A sum of squares for free fermions on an open ladder of four rungs

The c are fermion operators, and n = c†c. There are N particles. Enclose the lowest eigenvalue E₀ of
  (a) H = n₃ + n₄ + n₅ + n₆ − (2c†₁c₂ + 2c†₁c₃ + 2c†₂c₄ + 2c†₃c₄ + 2c†₃c₅ + 2c†₄c₆ + 2c†₅c₆ + 2c†₅c₇ + 2c†₆c₈ + 2c†₇c₈ + h.c.); N = 6
  (b) H = −n₃ − n₄ − n₅ − n₆ − (c†₁c₂ + c†₁c₃ + c†₂c₄ + c†₃c₄ + c†₃c₅ + c†₄c₆ + c†₅c₆ + c†₅c₇ + c†₆c₈ + c†₇c₈ + h.c.); N = 4

Bounds are rounded outwards (lower ones down, upper ones up). Unless stated otherwise, percentages come from the rounded numbers as printed.

(a) The aim is to write the energy as a constant plus squares A†A, whose means cannot be negative. H is unchanged by complex conjugation and the site permutations (1 2)(3 4)(5 6)(7 8) and (1 7)(2 8)(3 5)(4 6). Average the ground state over the group that these generate, and write ≃ between operators that then have equal means. Then H ≃ 4n₃ − 8c†₁c₂ − 16c†₁c₃ − 8c†₃c₄ − 8c†₃c₅. Take
  A₁ = c₃ − c₄ − 3c₅ + 3c₆ + 2c₇ − 2c₈
    A₁†A₁ = n₃ + n₄ + 9n₅ + 9n₆ + 4n₇ + 4n₈ − (c†₃c₄ + 3c†₃c₅ − 3c†₃c₆ − 2c†₃c₇ + 2c†₃c₈ − 3c†₄c₅ + 3c†₄c₆ + 2c†₄c₇ − 2c†₄c₈ + 9c†₅c₆ + 6c†₅c₇ − 6c†₅c₈ − 6c†₆c₇ + 6c†₆c₈ + 4c†₇c₈ + h.c.) ≃ 8n₁ + 20n₃ − 8c†₁c₂ − 24c†₁c₃ + 24c†₁c₄ + 8c†₁c₅ − 8c†₁c₆ − 20c†₃c₄ − 12c†₃c₅ + 12c†₃c₆
  A₂ = 2c†₂ − 2c†₃ − 2c†₅ − c†₆
    A₂†A₂ = 13 − 4n₂ − 4n₃ − 4n₅ − n₆ + (4c†₂c₃ + 4c†₂c₅ + 2c†₂c₆ − 4c†₃c₅ − 2c†₃c₆ − 2c†₅c₆ + h.c.) ≃ 13 − 4n₁ − 9n₃ + 8c†₁c₄ + 4c†₁c₅ + 8c†₁c₆ − 4c†₃c₄ − 8c†₃c₅ − 4c†₃c₆
  A₃ = c†₄ + c†₅ + 3c†₆ + 2c†₇ + 4c†₈
    A₃†A₃ = 31 − n₄ − n₅ − 9n₆ − 4n₇ − 16n₈ − (c†₄c₅ + 3c†₄c₆ + 2c†₄c₇ + 4c†₄c₈ + 3c†₅c₆ + 2c†₅c₇ + 4c†₅c₈ + 6c†₆c₇ + 12c†₆c₈ + 8c†₇c₈ + h.c.) ≃ 31 − 20n₁ − 11n₃ − 16c†₁c₂ − 28c†₁c₃ − 20c†₁c₄ − 8c†₁c₅ − 4c†₁c₆ − 6c†₃c₄ − 6c†₃c₅ − 2c†₃c₆
  (Σn − 6) ≃ −6 + 4n₁ + 4n₃, whose mean is 0
Let W = A₁†A₁ + 2A₂†A₂ + 2A₃†A₃ + 10(Σn − 6), and compare it with the energy term by term:
operator | coefficient in W | in 5H
c†₁c₂ | −8 + 2·(−16) = −40 | −40
c†₁c₃ | −24 + 2·(−28) = −80 | −80
c†₃c₄ | −20 + 2·(−4) + 2·(−6) = −40 | −40
c†₃c₅ | −12 + 2·(−8) + 2·(−6) = −40 | −40
n₃ | 20 + 2·(−9) + 2·(−11) + 10·4 = 20 | 20
c†₃c₆ | 12 + 2·(−4) + 2·(−2) = 0 | 0
c†₁c₅ | 8 + 2·4 + 2·(−8) = 0 | 0
c†₁c₆ | −8 + 2·8 + 2·(−4) = 0 | 0
c†₁c₄ | 24 + 2·8 + 2·(−20) = 0 | 0
n₁ | 8 + 2·(−4) + 2·(−20) + 10·4 = 0 | 0
1 | 2·13 + 2·31 + 10·(−6) = 28 | 0
So 5H ≃ W − 28. As ⟨W⟩ ≥ 0, E₀ ≥ −28/5 = −5.6.

For an upper bound, take the product (unnormalized; a ket lists its sites' occupations, and its own creation operators stand in the order of those sites):
  4|1110⟩ + 4|1101⟩ − 3|1011⟩ − 3|0111⟩ on sites 1, 2, 3 and 4, with ⟨c†₁c₂⟩ = 9/50, ⟨c†₁c₃⟩ = ⟨c†₂c₄⟩ = 6/25, ⟨c†₃c₄⟩ = 8/25, ⟨n₃⟩ = ⟨n₄⟩ = 17/25
  3|1110⟩ + 3|1101⟩ − 4|1011⟩ − 4|0111⟩ on sites 5, 6, 7 and 8, with ⟨c†₅c₆⟩ = 8/25, ⟨c†₅c₇⟩ = ⟨c†₆c₈⟩ = 6/25, ⟨c†₇c₈⟩ = 9/50, ⟨n₅⟩ = ⟨n₆⟩ = 17/25
The blocks are created one after another. Between two of them, hopping has mean 0, and densities are independent. This gives −8·(9/50) − 16·(6/25) − 8·(8/25) = −196/25 from the hopping and 4·(17/25) = 68/25 from the site terms. So ⟨H⟩ = −5.12.

Hence −5.6 ≤ E₀ ≤ −5.12, a gap of 6.1% of the energy that the trial state gains by hopping (7.84). Numerically (uncertified) E₀ ≈ −5.5616, so the upper bound has 92% of the slack. Of the unrounded lower bound's slack in the ground state, in shares rounded to add up, the squares in turn hold 62%, 19%, 19%.

(b) Average as before. Then H ≃ −4n₃ − 4c†₁c₂ − 8c†₁c₃ − 4c†₃c₄ − 4c†₃c₅. Take
  A₁ = c₂ − 2c₃ + 3c₄ + 7c₅ − 7c₆ − 10c₇ + 10c₈
    A₁†A₁ = n₂ + 4n₃ + 9n₄ + 49n₅ + 49n₆ + 100n₇ + 100n₈ − (2c†₂c₃ − 3c†₂c₄ − 7c†₂c₅ + 7c†₂c₆ + 10c†₂c₇ − 10c†₂c₈ + 6c†₃c₄ + 14c†₃c₅ − 14c†₃c₆ − 20c†₃c₇ + 20c†₃c₈ − 21c†₄c₅ + 21c†₄c₆ + 30c†₄c₇ − 30c†₄c₈ + 49c†₅c₆ + 70c†₅c₇ − 70c†₅c₈ − 70c†₆c₇ + 70c†₆c₈ + 100c†₇c₈ + h.c.) ≃ 201n₁ + 111n₃ − 200c†₁c₂ − 274c†₁c₃ + 276c†₁c₄ + 86c†₁c₅ − 86c†₁c₆ + 20c†₁c₇ − 20c†₁c₈ − 110c†₃c₄ − 70c†₃c₅ + 70c†₃c₆
  A₂ = 3c†₁ + 2c†₂ + 6c†₃ + 3c†₄ + 3c†₅ − c†₈
    A₂†A₂ = 68 − 9n₁ − 4n₂ − 36n₃ − 9n₄ − 9n₅ − n₈ − (6c†₁c₂ + 18c†₁c₃ + 9c†₁c₄ + 9c†₁c₅ − 3c†₁c₈ + 12c†₂c₃ + 6c†₂c₄ + 6c†₂c₅ − 2c†₂c₈ + 18c†₃c₄ + 18c†₃c₅ − 6c†₃c₈ + 9c†₄c₅ − 3c†₄c₈ − 3c†₅c₈ + h.c.) ≃ 68 − 14n₁ − 54n₃ − 12c†₁c₂ − 48c†₁c₃ − 36c†₁c₄ − 12c†₁c₅ + 4c†₁c₇ + 6c†₁c₈ − 36c†₃c₄ − 36c†₃c₅ − 18c†₃c₆
  A₃ = 8c†₁ + 4c†₂ + 7c†₃ − 5c†₆ + 3c†₇
    A₃†A₃ = 163 − 64n₁ − 16n₂ − 49n₃ − 25n₆ − 9n₇ − (32c†₁c₂ + 56c†₁c₃ − 40c†₁c₆ + 24c†₁c₇ + 28c†₂c₃ − 20c†₂c₆ + 12c†₂c₇ − 35c†₃c₆ + 21c†₃c₇ − 15c†₆c₇ + h.c.) ≃ 163 − 89n₁ − 74n₃ − 64c†₁c₂ − 112c†₁c₃ − 26c†₁c₄ − 2c†₁c₅ + 80c†₁c₆ − 48c†₁c₇ − 24c†₁c₈ + 70c†₃c₆
  (Σn − 4) ≃ −4 + 4n₁ + 4n₃, whose mean is 0
Let W = A₁†A₁ + 7A₂†A₂ + A₃†A₃ − 4(Σn − 4):
operator | in W | in 90H
c†₁c₂ | −200 + 7·(−12) − 64 = −348 | −360
c†₁c₃ | −274 + 7·(−48) − 112 = −722 | −720
c†₃c₄ | −110 + 7·(−36) = −362 | −360
c†₃c₅ | −70 + 7·(−36) = −322 | −360
n₃ | 111 + 7·(−54) − 74 − 4·4 = −357 | −360
n₁ | 201 + 7·(−14) − 89 − 4·4 = −2 | 0
c†₁c₄ | 276 + 7·(−36) − 26 = −2 | 0
c†₁c₆ | −86 + 80 = −6 | 0
c†₁c₅ | 86 + 7·(−12) − 2 = 0 | 0
c†₁c₈ | −20 + 7·6 − 24 = −2 | 0
c†₁c₇ | 20 + 7·4 − 48 = 0 | 0
c†₃c₆ | 70 + 7·(−18) + 70 = 14 | 0
1 | 7·68 + 163 − 4·(−4) = 655 | 0
So 90H ≃ W − 655 + 2n₁ − 3n₃ − 12c†₁c₂ + 2c†₁c₃ + 2c†₁c₄ + 6c†₁c₆ + 2c†₁c₈ + 2c†₃c₄ − 38c†₃c₅ − 14c†₃c₆. As ⟨W⟩ ≥ 0 and products of n's have means in [0, 1] and the other terms in [−½, ½], E₀ ≥ (−655 − 3 − 6 − 1 − 1 − 3 − 1 − 1 − 19 − 7)/90 = −697/90 ≥ −7.7445.

For an upper bound, fill the orthogonal orbitals (0, 0, −1, −1, 0, 0, 1, 1), (−1, −1, 0, 0, 1, 1, 0, 0), (1, 1, 1, 1, 1, 1, 1, 1) and (1, −1, 2, −2, 2, −2, 1, −1). Then γᵢⱼ = ⟨c†ᵢcⱼ⟩ is the sum of vᵢvⱼ/|v|² over the orbitals v, so γ₁₁ = γ₂₂ = γ₇₇ = γ₈₈ = 17/40, γ₃₃ = γ₄₄ = γ₅₅ = γ₆₆ = 23/40, γ₁₂ = γ₃₅ = γ₄₆ = γ₇₈ = 13/40, γ₁₃ = γ₂₄ = γ₅₇ = γ₆₈ = 9/40, γ₃₄ = γ₅₆ = 7/40. This gives −8·(13/40) − 8·(9/40) − 4·(7/40) = −51/10 from the hopping and −4·(23/40) = −23/10 from the site terms. So ⟨H⟩ = −37/5 = −7.4.

Hence −7.7445 ≤ E₀ ≤ −7.4, a gap of 6.8% of the energy that the trial state gains by hopping (5.1). Numerically E₀ ≈ −7.4142, so the lower bound has 96% of the slack. The squares hold 3%, 1%, 11%, and the leftover terms 85%.